A one-dimensional cluster A₂BC with contact forces

The real line holds two bosons A of mass 1, one particle B of mass 1 and one particle C of mass 5. H = Σpᵢ²/2mᵢ + Σgᵢⱼδ(xᵢ − xⱼ) over six pairs (ħ = 1), where g(AA) = −2, g(AB) = −2, g(AC) = −4 and g(BC) = −1. Is A₂BC stable, and where is the bottom E of its spectrum?

Decimal bounds, including those on the margin of stability, are rounded outwards (lower ones down, upper ones up). Percentages come from the printed bounds.

A pair of reduced mass μ has the cusp exp(−κ|x|), with κ = −μg: κ(AA) = 2 × 1/2 = 1, κ(AB) = 2 × 1/2 = 1, κ(AC) = 4 × 5/6 = 10/3 and κ(BC) = 1 × 5/6 = 5/6. So A₂ is bound at −½ × 1 × 2 = −1, AB is bound at −½ × 1 × 2 = −1, AC is bound at −½ × 10/3 × 4 = −20/3 and BC is bound at −½ × 5/6 × 1 = −5/12.

Hall–Post: the internal kinetic energy is the sum of the pairs' relative ones with weights (mᵢ + mⱼ)/8, and each weight divides that pair's energy. That gives E ≥ −1/(1/4) − 2 × 1/(1/4) − 2 × (20/3)/(3/4) − (5/12)/(3/4) = −91/3 ≥ −30.3334.

Barta: E is at least the least Hψ/ψ of any positive ψ. The product ψ of the six cusps cancels every δ, and decays in each gap at the rate a = Σκ of the pairs spanning it. With vᵢ = −∂ᵢ ln ψ/mᵢ, the six orderings up to reflection have
ordering | a | v | Hψ/ψ = −Σ½mv² | probability, rounded to sum to 1
AABC | 16/3, 26/3, 15/2 | −16/3, −10/3, 7/6, 3/2 | −128/9 − 50/9 − 49/72 − 45/8 = −313/12 | 0.0747
AACB | 16/3, 26/3, 17/6 | −16/3, −10/3, 7/6, 17/6 | −128/9 − 50/9 − 245/72 − 289/72 = −979/36 | 0.1976
ABAC | 16/3, 37/6, 15/2 | −16/3, −5/6, −4/3, 3/2 | −128/9 − 25/72 − 8/9 − 45/8 = −253/12 | 0.1049
ABCA | 16/3, 37/6, 16/3 | −16/3, −5/6, 1/6, 16/3 | −128/9 − 25/72 − 5/72 − 128/9 = −1039/36 | 0.1476
ACAB | 16/3, 37/6, 17/6 | −16/3, −1/6, 10/3, 17/6 | −128/9 − 5/72 − 50/9 − 289/72 = −859/36 | 0.2777
BAAC | 17/6, 37/6, 15/2 | −17/6, −10/3, −4/3, 3/2 | −289/72 − 50/9 − 8/9 − 45/8 = −193/12 | 0.1975
The least value, in ABCA, proves E ≥ −1039/36 ≥ −28.8612. The probabilities go as 1/Πa, and averaging with their unrounded values gives E ≤ −23.5959.

The v need not be a gradient. Squaring ∂ᵢ + mᵢvᵢ proves E ≥ −max Σ½mv² whenever the separation speeds of two neighbours, before and after their exchange, add up to at least −2g: 4 for AA, 4 for AB, 8 for AC and 2 for BC. The optimum rounds to this, with v reversed and negated in mirror images.
ordering | v | Σ½mv²
AABC | −5.14, −3.14, 1.07, 1.45 | 23.9683
AACB | −5.05, −3.05, 1.08, 2.7 | 23.9635
ABAC | −5.32, −1.49, −1.7, 1.71 | 24.0165
ABCA | −4.92, −0.81, 0.19, 4.78 | 23.9457
ACAB | −4.88, −0.39, 3.48, 3.37 | 24.0211
BAAC | −3.84, −3.67, −1.67, 1.84 | 23.9657
In ACAB, for instance, AC has 4.49 + 3.51 = 8 with CAAB, CA has 3.87 + 4.13 = 8 with AACB and AB has −0.11 + 4.11 = 4 with ACBA. Hence E ≥ −24.0211.

For an upper bound, let the rate in a gap depend freely on the two groups that it separates: a = 5.1 for A–ABC, 3.1 for B–A₂C, 8.1 for C–A₂B, 8.4 for A₂–BC and 6.5 for AB–AC.
ordering | probability | v | Σ½mv² | contacts Σga
AABC | 0.0803 | −5.1, −3.3, 0.3, 1.62 | 25.06 | −10.2 − 16.8 − 8.1 = −35.1
AACB | 0.2097 | −5.1, −3.3, 1.06, 3.1 | 26.06 | −10.2 − 33.6 − 3.1 = −46.9
ABAC | 0.1037 | −5.1, −1.4, −1.6, 1.62 | 21.83 | −10.2 − 13 − 32.4 = −55.6
ABCA | 0.1647 | −5.1, −1.4, 0.28, 5.1 | 27.19 | −10.2 − 6.5 − 20.4 = −37.1
ACAB | 0.2710 | −5.1, −0.28, 3.4, 3.1 | 23.79 | −20.4 − 26 − 6.2 = −52.6
BAAC | 0.1706 | −3.1, −3.4, −1.6, 1.62 | 18.43 | −6.2 − 13 − 32.4 = −51.6
The unrounded entries give E ≤ −23.7797, and sums of 3, 8 and 24 such functions, with identical particles told apart and then symmetrized, give −23.8287, −23.8550 and −23.8619 (0.68 s).

Against E ≤ −23.8619, relative gaps are 27% for Hall–Post, 21% for Barta and 0.50% for the unrounded v, whose bound is −23.9817 (9 ms). Uncertified, the optimum's multipliers (and the trial state) give probability 0.266 (0.271) to ACAB, 0.225 (0.217) to AACB and 0.182 (0.170) to ABCA, the trial state's three likeliest orderings, while ⟨δ⟩ is 2.63 (2.60) for AA, 2.13 (2.09) for AB, 3.99 (3.98) for AC and 2.26 (2.33) for BC.

The same bound on the fragments gives thresholds of at least −17.5395 for B + A₂C, at least −9.5020 for A + ABC, −23/3 for AB + AC, −4 for C + A₂B and −17/12 for A₂ + BC. So A₂BC is stable, by at least 6.3224, or about 26% of |E|.